Electrons at fillings 1/5, 1/3 and 1/2 of the n = 1 Landau level, with bare Coulomb repulsion

Spin-polarized electrons on the infinite plane are confined to the n = 1 Landau level, with ν particles per flux quantum. Lengths are in magnetic lengths ℓ, and energies in e²/ℓ. The pair potential is v(r) = 1/r, with transform v̂(k) = 2π/k. The level's form factor is F = 1 − (1/2)x, with x = k². We bound ε, the least interaction energy per particle less the uniform mean field, in this projected model.

Bounds are rounded outwards: lower ones and their terms down, and upper ones (the trial states' energies) up. Gaps and percentages come from the printed numbers.

The guiding centres Rⱼ have a structure factor s = ⟨|Σⱼ exp(ik·Rⱼ)|²⟩/N ≥ 0, averaged over angles and without the mean density's peak. Write x = k² and [f] = ∫s f exp(−x/2) dx. A particle has on average aₘ = 2ν − 2(−1)ᵐ + [Lₘ] ≥ 0 partners of relative angular momentum m, with Laguerre's Lₘ(x). The statistics make aₘ = 0 for even m. With U = (1 − (1/2)x)²/(2√x), ε = ε₀ + [U]/2, where ε₀ = −½∫U exp(−x/2) dx = −0.469993, rounded down. Since s ≥ 0, any W ≤ U has [W] ≤ [U]. A certificate is a W whose moment the constraints bound from below. Interval arithmetic proves each inequality for all x > 0.

Those are the pair constraints. For three-fermion operators O, ⟨O†O + OO†⟩ ≥ 0 gives matrix conditions on the same unknowns. T2 is for a pair with odd m and a hole with angular momentum j about it, up to some m + j. Its diagonal is aₘ/4 + [ψ] ≥ 1, where ψ = 2(i!/(i + l)!) xˡ Lᵢ⁽ˡ⁾(x)² exp(−x/2), i = min(m, j) and l = |m − j|. T1 is for three particles, up to some total angular momentum, and starts with 3a₁ + a₃ ≥ 16 − 16/(3ν).

ν = 1/5.
W = 0.154L₀ + 0.035L₁ + 0.114L₂ + 0.021L₃ = 0.324 − 0.326x + 0.177x²/2 − 0.021x³/6 ≤ U

x | 0.5 | 1 | 1.8 | 4 | 7.6 | 10 | 15
U | 0.3977 | 0.1250 | 0.0037 | 0.2500 | 1.422 | 2.530 | 5.454
W | 0.1827 | 0.0830 | 0.0035 | 0.2120 | 1.422 | 2.414 | 3.534

So [W] = 0.424 − 0.648ν + 0.035a₁ + 0.021a₃, and ε ≥ −0.47000 + 0.14720 = −0.32280.

ν = 1/3. Use T2 for m = 1 and j = 2, with ψ = x(2 − x)² exp(−x/2). The optimum with pair constraints alone violates it, with a₁/4 + [ψ] = 0.769.
W = 0.096L₀ + 0.00775L₁ + 0.086L₂ + 0.007L₃ + 0.031ψ = 0.19675 − 0.20075x + 0.107x²/2 − 0.007x³/6 + 0.031ψ ≤ U

x | 0.5 | 1 | 2 | 4 | 6.5 | 11.8 | 15
U | 0.3977 | 0.1250 | 0 | 0.2500 | 0.9928 | 3.495 | 5.454
W | 0.1368 | 0.0671 | −0.0001 | 0.2422 | 0.9901 | 3.457 | 5.329

So [W] = 0.3655 − 0.3935ν + 0.007a₃ + 0.031(a₁/4 + [ψ] − 1), and ε ≥ −0.47000 + 0.11716 = −0.35284.

ν = 1/2. Use T2 for m = 1 and j = 2, with ψ = x(2 − x)² exp(−x/2). The optimum with pair constraints alone violates it, with a₁/4 + [ψ] = 0.700.
W = 0.1159L₀ + 0.027775L₁ + 0.0908L₂ + 0.0073L₃ + 0.0403ψ = 0.241775 − 0.231275x + 0.1127x²/2 − 0.0073x³/6 + 0.0403ψ ≤ U

x | 0.5 | 1 | 1.6 | 4 | 7.1 | 12.4
U | 0.3977 | 0.1250 | 0.0158 | 0.2500 | 1.220 | 3.839
W | 0.1754 | 0.0901 | 0.0156 | 0.2277 | 1.219 | 3.828

So [W] ≥ 0.17324 + 0.0014a₃ + 0.0403(a₁/4 + [ψ] − 1) + 0.0059(3a₁ + a₃ − 16/3), and ε ≥ −0.47000 + 0.08662 = −0.38338.

Upper bounds come from Hartree–Fock states. Uniform occupation gives νε₀, and each density wave adds its direct energy less its exchange.

State | ν = 1/5 | ν = 1/3 | ν = 1/2
uniform occupation | −0.0939 | −0.1566 | −0.2349
stripes | −0.2539 (period 5.4) | −0.3038 (period 5.1) | −0.3490 (period 5.1)
triangular Wigner crystal | −0.2887 | −0.3164 | −0.3443
triangular crystal of 2-particle bubbles | −0.2372 | −0.3126 | −0.3533
triangular crystal of 3-particle bubbles | – | −0.2810 | −0.3480

Optimized lower bounds follow, first from the pair constraints up to a given m, and last with one group of them left out.

Constraints | ν = 1/5 | ν = 1/3 | ν = 1/2 | Time
s ≥ 0 alone | −0.4700 | −0.4700 | −0.4700 | –
m ≤ 1 | −0.4700 | −0.4700 | −0.4700 | 0.06 s
m ≤ 3 | −0.3227 | −0.3561 | −0.3905 | 0.07 s
m ≤ 5 | −0.3104 | −0.3555 | −0.3904 | 0.07 s
m ≤ 7 | −0.3086 | −0.3550 | −0.3904 | 0.09 s
m ≤ 11 | −0.3086 | −0.3547 | −0.3899 | 0.1 s
m ≤ 15 | −0.3083 | −0.3545 | −0.3896 | 0.2 s
m ≤ 19 | −0.3081 | −0.3545 | −0.3896 | 0.2 s
pairs and T1 to 15 | −0.3081 | −0.3545 | −0.3791 | 0.3 s
pairs and T2 to 4 | −0.3081 | −0.3521 | −0.3829 | 0.2 s
pairs and T2 to 10 | −0.3076 | −0.3455 | −0.3770 | 0.4 s
pairs and T1 to 15 and T2 to 16 | −0.3060 | −0.3423 | −0.3744 | 1.2 s
m ≤ 19 without the statistics' zeros | −0.3083 | −0.3549 | −0.3903 | –
m ≤ 19 without aₘ ≥ 0 | −0.3426 | −0.3638 | −0.3904 | –

With gaps relative to the best trial state's gain over uniform occupation:
At ν = 1/5, −0.3060 ≤ ε ≤ −0.2887 (8.9%); T1 and T2 close 11% of the gap that pairs leave.
At ν = 1/3, −0.3423 ≤ ε ≤ −0.3164 (16%); T1 and T2 close 32% of the gap that pairs leave.
At ν = 1/2, −0.3744 ≤ ε ≤ −0.3533 (18%); T1 and T2 close 42% of the gap that pairs leave.

The first amplitudes at the relaxations' optima are uncertified, and 0 means under 0.0005.

m | 1 | 3 | 5 | 7
pseudopotential Vₘ | 0.415 | 0.315 | 0.232 | 0.194
ν = 1/5: aₘ with pair constraints | 0 | 0 | 0 | 0.83
with T1 and T2 | 0 | 0 | 0.32 | 1.20
in the best trial state | 0.01 | 0.17 | 0.71 | 1.38
ν = 1/3: aₘ with pair constraints | 0.13 | 0 | 5.04 | 1.30
with T1 and T2 | 0.61 | 0 | 2.85 | 1.52
in the best trial state | 0.28 | 1.40 | 2.08 | 1.52
ν = 1/2: aₘ with pair constraints | 1.49 | 0 | 5.08 | 1.71
with T1 and T2 | 1.51 | 0.88 | 3.17 | 2.16
in the best trial state | 1.46 | 1.64 | 2.28 | 2.47